Spin conditions in density-matrix bounds: difluorocarbene (CF₂), (10e, 8o)

The model geometry, chosen for the triplet, is C2v, with these bond lengths in Å: each C–F 1.31. Angle: F1–C–F2 120°. H is the Coulomb Hamiltonian of 10 electrons in the 8 natural orbitals of a CASSCF/cc-pVTZ solution, averaged equally over ³B₁ and ¹A₁, with 7 inner orbitals (3 a₁, 1 a₂, 3 b₂) kept full. This finite model is defined by its integrals in double precision, and its lower bounds say nothing about the continuum.

Orbitals (C2v labels; main atomic weights):
1 (a₁): in-plane π(C–F); F 2p 91%
2 (b₁): π(C–F); F 2p 86%, C 2p 13%
3 (a₁): σ(C–F); F 2p 65%, C 2s 26%
4 (b₂): σ(C–F); F 2p 73%, C 2p 23%
5 (a₁): on C; C 2s 46%, C 2p 42%
6 (b₁): π*(C–F); C 2p 86%, F 2p 13%
7 (a₁): σ*(C–F); C 2p 37%, F 2p 24%, C 2s 23%, non-valence 10%
8 (b₂): σ*(C–F); C 2p 58%, F 2p 19%, non-valence 14%

The determinant Φ with occupations |22221100⟩ and unpaired spins up lies at −236.6936 hartree. E is H's lowest triplet eigenvalue, in millihartree (mEh) from there, and −E will be called the correlation energy. How much does each way of imposing the spin tighten the lower bound, and can the bounds order the triplet and the singlet of this H?

Energy bounds are rounded outwards (lower ones down, upper ones up). The gaps and percentages that follow come from the printed numbers.

⟨H⟩ is linear in the one- and two-electron density matrices (the moments), so its minimum under conditions that every state obeys is a lower bound, here certified in interval arithmetic. The minimizing moments are called the optimum. With annihilators a, occupations n = a†a and their total N, ⟨B†B⟩ ≥ 0 for any linear combination B of monomials aa (D), a†a† (Q) or a†a (G). For aaa (T1) or a†aa (T2), the three-electron terms cancel in ⟨B†B + BB†⟩ ≥ 0. T2′ is ⟨B†B + CC†⟩ ≥ 0, where C is of type a†aa and B adds single annihilators to it.

Full CI (384 ³B₁ functions) gives a state Ψ with the leading weights |22221100⟩ 0.973, |22111111⟩ 0.0064, |22021120⟩ 0.0027, |22201120⟩ 0.0023, |22201102⟩ 0.0023, |21211201⟩ 0.0012 and occupations 1.996, 1.996, 1.981, 1.977, 1.002, 1.004, 0.025, 0.019. Ψ proves E ≤ −60.452 and is numerically exact, so a lower bound's gap to that is its own slack. The lowest singlet (¹A₁, led by |22222000⟩ 0.937, |22220200⟩ 0.032) is at most −119.806, the lowest quintet (⁵A₁, led by |21221110⟩ 0.972, |21211111⟩ 0.011) is at most 807.8 and the lowest septet (⁷B₁, led by |22111111⟩ 0.902, |12211111⟩ 0.078) is at most 1769.9.

With only ⟨X(N − 10)⟩ = 0, for X = 1 or a†a, every spin is admitted, so the singlet caps the bound at −119.806. ⟨X(S_z − 1)⟩ = 0 admits every S ≥ 1. ⟨S²⟩ = 2 on spin-averaged moments admits mixtures, such as 2/3 singlet and 1/3 quintet (2/3×0 + 1/3×6 = 2). Those trial states give 2/3×(−119.806) + 1/3×807.8 ≈ 189.4, which is above E, so this mixture does no harm. One can also fix ⟨S²⟩ together with any S_z of the triplet. In the top component, S_z = 1, which is Ψ's and has 6 ↑ and 4 ↓ electrons, ⟨S₋S₊⟩ = 2 − 1×2 = 0, so ⟨XS₊⟩ = 0 as well.

Lower bounds on E, with gaps over the correlation energy (– was not run):
imposed | moments | DQG | DQG+T1 | DQG+T1+T2′ | seconds | ⟨S²⟩ at DQG
no spin | 352 | −129.1 (114%) | −124.3 (106%) | −120.1 (99%) | 0.3/0.5/3.3 | 0.05
S², averaged | 352 | −73.74 (22%) | −65.47 (8.3%) | −61.071 (1.0%) | 0.3/0.6/3.0 | 2.00
S_z = 1 alone | 876 | −63.82 (5.6%) | −61.608 (1.9%) | – | 1.4/2.9 | 2.00
S², S_z = 0 | 876 | −72.68 (20%) | −64.78 (7.2%) | – | 1.3/2.8 | 2.00
S², S_z = 1, S₊ | 876 | −63.63 (5.3%) | −61.572 (1.9%) | −60.509 (0.094%) | 1.4/2.7/15 | 2.00

The top component closes 76% of the averaged DQG gap. In a true triplet, the projection theorem gives that component's n↑, n↓ = n/2 ± 1/2 ⟨s·S⟩ for an orbital with occupation n and spin s. At the DQG optima (uncertified):
orbital | n↑, n↓ in Ψ | top component | averaged n | averaged ⟨s·S⟩ | implied n↑, n↓
1 | 0.999, 0.997 | 0.999, 0.997 | 1.994 | 0.002 | 0.998, 0.996
2 | 1.000, 0.996 | 1.000, 0.996 | 1.994 | 0.003 | 0.999, 0.996
3 | 0.991, 0.990 | 0.991, 0.989 | 1.976 | 0.004 | 0.990, 0.986
4 | 0.989, 0.988 | 0.988, 0.988 | 1.972 | 0.006 | 0.989, 0.983
5 | 0.997, 0.005 | 0.997, 0.007 | 1.019 | 0.984 | 1.002, 0.018
6 | 0.999, 0.005 | 0.999, 0.005 | 0.989 | 0.994 | 0.992, −0.003
7 | 0.014, 0.011 | 0.016, 0.011 | 0.032 | 0.003 | 0.018, 0.015
8 | 0.011, 0.008 | 0.012, 0.009 | 0.024 | 0.003 | 0.014, 0.011
No triplet has n₅↑ = 1.002 or n₆↓ = −0.003.

Even in the top component, the DQG optimum violates T1, for example on orbitals 1 [in-plane π(C–F)], 3 [σ(C–F)], 5 [on C] and 8 [σ*(C–F)]. Take B₁ = a₈↓a₅↓a₃↓ and B₂ = a₈↓a₅↓a₁↓ (braces are anticommutators).
rounded mean of | Ψ | DQG
{B₁†, B₁} = n₃↓n₅↓n₈↓ + (1−n₃↓)(1−n₅↓)(1−n₈↓) = 1 − n₃↓ − n₅↓ − n₈↓ + n₃↓n₅↓ + n₃↓n₈↓ + n₅↓n₈↓ | 0.0063 | 0.0053
{B₂†, B₂} = n₁↓n₅↓n₈↓ + (1−n₁↓)(1−n₅↓)(1−n₈↓) | 0.0004 | −0.0002
{B₁†, B₂} = [n₅↓n₈↓ − (1−n₅↓)(1−n₈↓)]a†₃↓a₁↓ = −(1 − n₅↓ − n₈↓)a†₃↓a₁↓ | 0.0010 | 0.0018
The last column's −0.0002 for B₂ is already impossible, and the cross term makes it worse. For B = B₁ − 2B₂, ⟨B†B + BB†⟩ = 0.0053 − 4×0.0002 − 4×0.0018 = −0.0027, against 0.0039 in Ψ. Alone, this 2×2 block gives E ≥ −63.60, closing 0.9% of the gap.

There too, the DQG optimum violates T2, for example on orbitals 2 [π(C–F)], 3 [σ(C–F)], 6 [π*(C–F)] and 7 [σ*(C–F)]. Take B₁ = a†₇↑a₃↓a₂↓ and B₂ = a†₆↑a₆↓a₂↓.
rounded mean of | Ψ | DQG
{B₁†, B₁} = n₂↓n₃↓(1−n₇↑) + (1−n₂↓)(1−n₃↓)n₇↑ = n₇↑ + n₂↓n₃↓ − n₂↓n₇↑ − n₃↓n₇↑ | 0.9794 | 0.9795
{B₂†, B₂} = n₂↓(1−n₆↑)n₆↓ + (1−n₂↓)n₆↑(1−n₆↓) | 0.0009 | 0.0006
{B₁†, B₂} = −[n₂↓ + (1−n₂↓)]a†₃↓a†₆↑a₇↑a₆↓ = −a†₃↓a†₆↑a₇↑a₆↓ | 0.0253 | 0.0329
In the last column the cross term's size exceeds the Cauchy–Schwarz limit √(0.9795×0.0006) = 0.0242. For B = B₁ − 21B₂, ⟨B†B + BB†⟩ = 0.9795 + 441×0.0006 − 42×0.0329 = −0.1377, against 0.3137 in Ψ. Alone, this 2×2 block gives E ≥ −63.58, closing 1.6% of the gap.

With averaged moments, the DQG optimum violates T1, for example on orbitals 2 [π(C–F)] and 6 [π*(C–F)]. For B = a₆↓a₆↑a₂↑, {B†, B} = n₂↑n₆↑n₆↓ + (1−n₂↑)(1−n₆↑)(1−n₆↓) = 1 − n₂↑ − n₆↑ − n₆↓ + n₂↑n₆↑ + n₂↑n₆↓ + n₆↑n₆↓ has the mean 0.0020 in the averaged Ψ, but −0.0017 in that optimum.

The singlet is bounded with averaged moments and ⟨S²⟩ = 0. With the top component's bounds and the two trial energies, that encloses its height above the triplet.
conditions | singlet ≥ | at least | at most
DQG | −127.48 | −127.48 − (−60.452) = −67.028 | −119.806 − (−63.63) = −56.176
DQG+T1 | −123.64 | −123.64 − (−60.452) = −63.188 | −119.806 − (−61.572) = −58.234
DQG+T1+T2′ | −120.026 | −120.026 − (−60.452) = −59.574 | −119.806 − (−60.509) = −59.297
DQG proves that the singlet is the lower of the two in these orbitals, and the last rung pins the splitting to a width of 0.277, or 0.47% of the trial energies' difference.